Temple and Schur bounds for Cu₃Ni₂ as a bow tie

Sites 1, 3, 5 are Cu²⁺ (s = 1/2); sites 2, 4 are Ni²⁺ (s = 1). H = Σ J Sᵢ·Sⱼ over 6 bonds (model values, cm⁻¹):
J = 44 on 4–5
J = 40 on 1–2, 1–4, 2–3
J = 20 on 1–3, 1–5
Bound E(S), the lowest energy of total spin S, and find the ground state's spin.

Bounds are rounded outwards (lower ones down, upper ones up), and the squared elements w and the terms of Schur's sum are rounded up. Errors and differences come from the printed numbers.

With S(…) summing spins, H is H₀ = 40 S₂·S₃ + 44 S₄·S₅ + 40 S₁·S(2,3,4,5) plus V = −20 S₁·S₃ − 20 S₁·S₅. If S(2,3), S(4,5) and S(2,3,4,5) have spins a, b and c, H₀ has Kambe's levels ε = 20 a(a+1) + 22 b(b+1) − 20 c(c+1) + 20 S(S+1) − 130.5. Piece by piece,
  −20 S₁·S₃ ≥ −20×(1/2)×(1/2) = −5
  −20 S₁·S₅ ≥ −20×(1/2)×(1/2) = −5
So V ≥ −5 − 5 = −10.

By Weyl, a sector's nth level is at least its nth ε − 10; ρ is this bound for n = 2. Its first Kambe state has ⟨H⟩ = η ≥ E, where each bond of V adds J × projection factors × the dot product of the groups it joins. V's squared elements w to other states follow from 6j symbols, and only nonzero ones are listed. Temple gives E ≥ η − Σw/(ρ − η) if η < ρ. The Schur complement gives E ≥ L if L < ρ and Σ w/(ε − 10 − L) ≤ η − L.

S = 1/2, 6 multiplets: (a, b, c) = (1/2, 1/2, 1) at ε = −124, (1/2, 1/2, 0) at −84, (3/2, 1/2, 1) at −64, (1/2, 3/2, 1) at −58, …
  η = −124 − 20×(−1/6)×(−1) − 20×(−1/6)×(−1) = −392/3, between −130.6667 and −130.6666, and ρ = −94.
  To (3/2, 1/2, 1) at −64: w = 20²×1/18 < 22.23
  To (1/2, 3/2, 1) at −58: w = 20²×1/18 < 22.23
  Temple: E ≥ −130.6667 − 44.46/36.6666 ≥ −131.880.
  Schur: L = −131.405 works, as 22.23/57.405 + 22.23/63.405 ≤ 0.3873 + 0.3507 = 0.738 ≤ 0.7383.

S = 3/2, 7 multiplets: (a, b, c) = (3/2, 1/2, 2) at ε = −84, (1/2, 3/2, 2) at −78, (1/2, 1/2, 1) at −64, (3/2, 3/2, 2) at −18, …
  η = −84 − 20×(1/4)×(−3/2) − 20×(−1/12)×(−3/2) = −79, and ρ = −88.
  To (1/2, 1/2, 1) at −64: w = 20²×5/24 < 83.34
  To (3/2, 3/2, 2) at −18: w = 20²×1/16 = 25
  To (3/2, 1/2, 1) at −4: w = (−20 − 20)²×5/192 < 41.67
  To (3/2, 3/2, 1) at 62: w = 20²×1/48 < 8.334
  Temple fails, as η ≥ ρ.
  Schur: L = −88.001 works, as 83.34/14.001 + 25/60.001 + 41.67/74.001 + 8.334/140.001 ≤ 5.9525 + 0.4167 + 0.5632 + 0.0596 = 6.992 ≤ 9.001. Only L < ρ stops L from rising, although V doesn't couple the first state to the second.

Diagonalization certifies −131.22702 ≤ E(1/2) ≤ −131.22701. Errors from that upper end, relative to η − E ≈ −130.6666 + 131.22701 = 0.56041, with Schur and Ritz keeping the lowest Kambe states exactly:
  Weyl: ≥ −134 (495%)
  Temple: ≥ −131.880 (117%)
  1 state: ≥ −131.405 (32%), ≤ −130.6666 (100%)
  2 states: ≥ −131.405 (32%), ≤ −130.6666 (100%)
  3 states: ≥ −131.308 (14%), ≤ −130.960 (48%)
  5 states: ≥ −131.22702 (<0.01%), ≤ −131.22700 (<0.01%)
Second-order perturbation theory, −130.6666 − 22.23/60 − 22.23/66 ≈ −131.374, is too low by 26% of η − E.

For other spins Weyl gives E(5/2) ≥ −48 from (3/2, 3/2, 3), E(7/2) ≥ 92 from (3/2, 3/2, 3). So S = 1/2 is lowest, by between −88.001 + 131.22701 = 43.22601 and −79 + 131.22702 = 52.22702 cm⁻¹.